Temple's bound with a proved gap for a 16-site piece of the square lattice in the Hubbard model

The sites, with one orbital each, lie on a square grid:

 1   2   3   4   5
 6   7   8       9  10  11
        12  13  14  15  16

The 20 nearest-neighbour bonds are 1–2–3–4–5, 6–7–8, 9–10–11, 12–13–14–15–16, 1–6, 2–7, 3–8, 5–9, 8–12, 9–14, 10–15 and 11–16. The Hamiltonian is H = −t Σ hᵢⱼ + U Σ nᵢ↑nᵢ↓, where hᵢⱼ = Σσ (c†ᵢσ cⱼσ + h.c.) hops along a bond. Here t = 1 and U = 6, so energies are in units of t.

With three electrons and total spin 1/2, this finite lattice model has 1,360 multiplets, with energies E₀ ≤ E₁ ≤ …. We bound E₀ from both sides, using only products of the Hamiltonian with vectors.

Bounds are rounded outwards: lower ones (including Temple's ρ) down, and upper ones (the mean energies) up. Differences and percentages come from the printed numbers.

Temple's inequality says that a state with mean energy m and variance σ² gives E₀ ≥ m − σ²/(ρ − m), provided that m < ρ ≤ E₁. It follows from ⟨(H − E₀)(H − ρ)⟩ ≥ 0. A Ritz value for E₁ is an upper bound, so it can't serve as ρ. But the repulsion is positive, so no level Eⱼ falls as U grows, and at U = 0 all are known. The one-electron levels are ±2.6180, ±2.4955, ±1.6180, ±1.4955, ±1.2197, ±0.6180, ±0.3820 and ±0.2197. Listing their occupations from the lowest up, the free doublets begin:

level | occupations | energy
E₀ | 21 | −7.7315
E₁ | 12 | −7.6090
E₂ | 201 | −6.8540
E₃–E₅ | 111, 2001 | −6.7315

The free E₁ gives ρ = −7.610, but at U = 6 the best trial state has m = −7.3179587, which is above it. So start from E₂ ≥ −6.855 and raise U in steps, with the start and the steps planned from the numerical low spectrum up to the final U. Eⱼ ≥ x means that at most j levels lie below x, so finding i of them in a window under x leaves at most j − i below the window, there and at all larger U. Residuals verify each value to 10⁻⁴ (<0.01 s in all, without the planning).

U | known | eigenvalues found below that | conclusion
6 | E₂ ≥ −6.855 | −7.1638 | E₁ ≥ −7.164

So ρ = −7.164 is valid at U = 6. The trial states are Lanczos vectors grown from the free ground doublet, which has Σ⟨nᵢ↑nᵢ↓⟩ = 4×0.00296 + 4×0.01852 + 4×0.01525 + 4×0.00141 = 0.15256, and so m ≈ −7.7315 + 6×0.15256. The tridiagonal matrix begins with −6.82, 3.45, −1.05, −1.85, −1.38 on its diagonal and 2.16, 2.66, 2.56, 2.21 beside it. Lehmann's bound is Temple's for the vector of the same Krylov space that makes it highest. Widths are shares of the 0.502 that m gains in all.

Lanczos steps | m ≥ E₀ | σ² | ρ − m | Temple | width | Lehmann | width
0 | −6.816 | 4.66 | −0.348 | no bound | – | no bound | –
1 | −7.250 | 0.275 | 0.086 | −10.5 | 647% | −10.3 | 608%
2 | −7.299 | 0.0559 | 0.135 | −7.72 | 84% | −7.65 | 70%
3 | −7.3126 | 0.0146 | 0.1486 | −7.411 | 20% | −7.387 | 15%
4 | −7.3156 | 0.00738 | 0.1516 | −7.365 | 9.8% | −7.345 | 5.9%
6 | −7.3173 | 0.00196 | 0.1533 | −7.331 | 2.7% | −7.3233 | 1.2%
8 | −7.31788 | 0.000336 | 0.15388 | −7.3201 | 0.44% | −7.3192 | 0.26%
10 | −7.317949 | 0.000045 | 0.153949 | −7.31825 | 0.060% | −7.31814 | 0.038%
12 | −7.3179587 | 0.0000055 | 0.1539587 | −7.317995 | 0.0072% | −7.317982 | 0.0046%

Taking E₀ ≈ −7.3179587, after three steps the upper bound is off by 0.0054 and Temple's by 0.093. The inequality allows the admixed states to sit at ρ, 0.154 above E₀, while their typical excitation energy σ²/(m − E₀) is 0.0146/0.0054 ≈ 2.7. Temple's last bound is −7.317995, and Lehmann's best gives −7.317982 ≤ E₀ ≤ −7.3179587. This doublet is nondegenerate, with the next at least 0.1539587 higher.